Bounds on the charge gap of a C₁₀H₁₀ non-Kekulé diradical with one square in the Hubbard model

The molecule is C₁₀H₁₀, with the SMILES [CH2]C(=C)C(=C)C1=CC([CH2])=C1. Its 10 carbons, numbered in that order, have one π orbital each, and the 10 bonds are 1–2–3, 4–5, 6–7–8–9, 2–4, 4–6, 6–10 and 8–10. The Hamiltonian is H = −t Σ hᵢⱼ + U Σ nᵢ↑nᵢ↓, where hᵢⱼ = Σσ (c†ᵢσ cⱼσ + h.c.) hops along a bond. Here t = 1 and U = 2, so energies are in units of t.

E(N) is the lowest energy of this finite lattice model with N π electrons and any spin. We bound Δ = E(11) + E(9) − 2E(10), the model's ionization energy less its electron affinity.

Bounds are rounded outwards (lower ones down, upper ones up). Differences and percentages come from the printed numbers.

The Hückel levels are ±2.3429, ±1.8136, ±1, ±0.4707 and 0 (twice), so 10 free electrons leave an open shell, with two in the two orbitals at 0. The graph is bipartite, so particle–hole symmetry gives E(11) = E(9) + 2.

energy | N = 9 | N = 10 | N = 11 | second difference
free electrons | −11.2544 | −11.2544 | −11.2544 | 0.0000
least interaction energy | 0 | 0 | 2 | 2
best determinant found (upper bounds) | −7.541 | −7.038 | −5.541 | 0.994
Lanczos vector (upper bounds) | −8.042 | −7.555 | −6.042 | 1.026

The Lanczos vectors have spins 1/2, 1 and 1/2. To prove Δ > 0, lower bounds on E(9) and E(11) must add up to more than 2×(−7.555) = −15.110. For each N we minimize ⟨H⟩ over moments for which ⟨A†B⟩ is a positive semidefinite matrix and ⟨A†(Σnᵢ − N)⟩ = 0, averaging over the four permutations of the atoms that preserve H, and verify the dual solution in interval arithmetic. For N = 9 and 11 every multiplet has a member with total Sᶻ = ½, so that is fixed too. Rung 0 draws A and B from 1, cᵢσ, nᵢ, nᵢ↑nᵢ↓, cᵢ↑cᵢ↓ and the spins Sᵢ, and each later rung adds a family, all together with adjoints, spin-rotated images and i ↔ j.

rung | added | most moments | seconds | E(9) ≥ | E(10) ≥ | E(11) ≥ | Δ ≥ | Δ ≤
0 | – | 408 | 0.6 | −11.255 | −11.255 | −9.255 | −5.400 | 8.426
1 | nᵢ↓cᵢ↑ on the 10 atoms | 584 | 0.8 | −8.821 | −8.164 | −6.821 | −0.532 | 2.244
2 | Sᶻᵢcⱼ↑ + S⁻ᵢcⱼ↓ on the 10 bonds | 1148 | 3.6 | −8.445 | −7.776 | −6.445 | 0.220 | 1.468
3 | Sᶻᵢcₖ↑ + S⁻ᵢcₖ↓ on the 12 pairs i, k two bonds apart | 2238 | 18 | −8.274 | −7.638 | −6.274 | 0.562 | 1.192
4 | c†ⱼ↓cᵢ↑cᵢ↓ on the 10 bonds | 3334 | 39 | −8.254 | −7.635 | −6.254 | 0.602 | 1.186
5 | c†ᵢσ cⱼσ′ and cᵢσ cⱼσ′ on the 10 bonds | 3899 | 62 | −8.229 | −7.628 | −6.229 | 0.652 | 1.172

Rung 2 is the first to prove Δ > 0. By the last, 10 electrons are favoured over both 9 and 11 for every chemical potential between −7.555 + 8.229 = 0.674 and −6.229 + 7.555 = 1.326. The last brackets on the three energies are 0.187, 0.073 and 0.187 wide, which makes that on Δ 0.520 wide, or 51% of the trial states' |Δ|.

Rung 3 gives these bounds when it is told less about the sector.

rung 3 with | E(9) ≥ | E(10) ≥ | E(11) ≥ | Δ ≥ | Δ ≤
no condition on Sᶻ | −8.279 | −7.638 | −6.279 | 0.552 | 1.192
only ⟨Σnᵢ⟩ = N | −8.279 | −7.638 | −6.279 | 0.552 | 1.192

These are some of the last rung's uncertified moments, with the symmetry-averaged trial states' in brackets.

moment | N = 9 | N = 10 | N = 11
⟨n₁⟩ | 0.860 (0.998) | 1.000 (1.000) | 1.141 (1.002)
⟨n₂⟩ | 0.918 (0.999) | 1.000 (1.000) | 1.082 (1.001)
⟨n₄⟩ | 0.940 (0.990) | 1.000 (1.000) | 1.060 (1.010)
⟨n₅⟩ | 0.898 (0.967) | 1.000 (1.000) | 1.102 (1.033)
⟨n₆⟩ | 0.909 (0.907) | 1.000 (1.000) | 1.091 (1.093)
⟨n₇⟩ | 0.863 (0.585) | 1.000 (1.000) | 1.137 (1.415)
⟨n₈⟩ | 0.954 (0.978) | 1.000 (1.000) | 1.046 (1.022)
Σ⟨nᵢ↑nᵢ↓⟩ | 1.077 (1.234) | 1.418 (1.463) | 2.077 (2.234)

For other values of U rung 3 gives:

U | E(9) | E(10) | E(11) | Δ ≥ | trial Δ | Δ ≤
1 | [−9.525, −9.455] | [−9.239, −9.207] | [−8.525, −8.455] | 0.364 | 0.504 | 0.568
4 | [−6.691, −6.258] | [−5.420, −5.271] | [−2.691, −2.258] | 1.160 | 2.026 | 2.324
8 | [−5.173, −4.599] | [−3.207, −3.087] | [2.827, 3.401] | 3.828 | 4.976 | 5.216
16 | [−4.119, −3.484] | [−1.684, −1.631] | [11.881, 12.516] | 11.024 | 12.294 | 12.400